A spin-5 Bose gas with collision energies 4, 6, 1, 0, 6, 1: bounds for all particle numbers

N bosons of spin f = 5 share one spatial mode, so each has 11 states. With n_F the number of pairs of total spin F = 0, 2, 4, 6, 8, 10,
H = 4 n₀ + 6 n₂ + n₄ + 6 n₈ + n₁₀.
Bound the ground-state energy E_N for every N, and the energy per pair e = lim 2E_N/N².

Bounds are rounded outwards (lower ones down, upper ones up), and the certificate's constant and x_F terms down. Gaps and percentages come from the printed numbers.

The energy per pair is linear in the fractions x_F of pairs with each F, and any condensate bounds it from above. In one Zeeman state the x_F are squared Clebsch–Gordan coefficients, and the energies are about 1 for |5⟩, 3.368 for |4⟩, 1.934 for |3⟩, 1.841 for |2⟩, 2.652 for |1⟩ and 2.615 for |0⟩. The lowest has x = (0, 0, 0, 0, 0, 1). Among all superpositions of two Zeeman states, the following have the two lowest interior minima. The state √p |4⟩ + √(1 − p) |2⟩ has at most (64/19) p² + 1.8406 (1 − p)² + (1804/1615) p(1 − p), which is at most 1.439 at p = 0.313. The state √p |3⟩ + √(1 − p) |1⟩ has at most (3123/1615) p² + 2.6519 (1 − p)² + 1.8436 p(1 − p), which is at most 1.561 at p = 0.631. A search over all 11 amplitudes finds nothing below the best of these, so e ≤ 1.000, with x ≈ (0, 0, 0, 0, 0, 1.000).

For k = 1, …, 10, the rank-k multipole's square, N + 2 Σ R_k(F) n_F with the 6j symbol R_k(F) = 11{5 5 F; 5 5 k}, isn't negative. So G_k = Σ R_k(F) x_F ≥ −1/(N − 1), which tends to 0. Minimizing over the x_F under such conditions bounds e from below. Start from e ≥ 0 at x₆ = 1, and each time impose the violated one that gains most. Bounds come from the unrounded minima.
1. G₅ = (−156 x₀ + 22 x₂ + 40 x₄ − 59 x₆ + 66 x₈ + 9 x₁₀)/156 is −0.378 there. Imposing G₅ ≥ 0 gives e ≥ 0.595, at x₄ = 59/99 and x₆ = 40/99. In its place, G₂ (which was −0.38) would give 0.398, G₆ (which was −0.096) would give 0.349 and G₁ (which was −0.30) would give 0.264.
2. G₇ = (−6630 x₀ + 3366 x₂ − 2720 x₄ + 2439 x₆ + 1089 x₈ + 25 x₁₀)/6630 is −0.0959 there. Imposing G₇ ≥ 0 gives e ≥ 0.772, at x₄ ≈ 0.209, x₆ ≈ 0.228 and x₁₀ ≈ 0.563. In its place, G₄ (which was −0.21) would give 0.752, G₁ (which was −0.52) would give 0.713 and G₂ (which was −0.063) would give 0.629.
All 10 now hold. As Σ x_F = 1,
4 x₀ + 6 x₂ + x₄ + 6 x₈ + x₁₀ ≥ 0.7716 + 3.83 G₅ + 1.84 G₇ + 8.8984 x₀ + 3.7541 x₂ + 3.3057 x₈,
so for every N, 0.7716 N(N − 1) − 5.67 N ≤ 2E_N ≤ N(N − 1). This certificate is rounded. The unrounded one, which isn't printed, proves the stronger 0.772.

Unrounded, the best condensate has, for k ≤ 8, G₁ ≈ 0.83, G₂ ≈ 0.58, G₃ ≈ 0.33, G₄ ≈ 0.15, G₅ ≈ 0.058, G₆ ≈ 0.017, G₇ ≈ 0.0038, G₈ ≈ 0.00060. Its excess of 0.2284 over 0.7716 comes from the certificate's terms (multiplier times value in the unrounded state), led by 3.83·0.0577 for G₅ (97%) and 1.84·0.00377 for G₇ (3%).

Any q of the bosons have at least the q-particle ground energy, so that energy per pair also bounds e. It can be taken for the plain H, or after subtracting the best multiples of the G_k.
q | levels | e ≥, plain | e ≥, with G_k | gap | time
2 | 6 | 0.000 | 0.772 | 15% | 1 ms
3 | 18 | 0.502 | 0.772 | 15% | 70 ms
4 | 55 | 0.701 | 0.809 | 13% | 0.2 s
6 | 338 | 0.785 | 0.880 | 7.9% | 0.3 s
Gaps are shares of 83/33 − 1.000, the gain over the mean pair energy. So 0.880 ≤ e ≤ 1.000, with the lower bound from the row q = 6, whose own certificate isn't printed.

At finite N, the bounds on E_N are:
N | ≥ (same certificate) | ≥ (linear program at this N) | ≤ (diagonalization) | ≤ (condensate)
5 | −6.5 | 2.3 | 7.9 | 10.0
6 | −5.5 | 4.9 | 11.8 | 15.0
8 | −1.1 | 12.2 | 26.8 | 28.0
9 | 2.2 | 16.9 | 34.8 | 36.0
12 | 16.9 | 35.4 | 65.3 | 66.0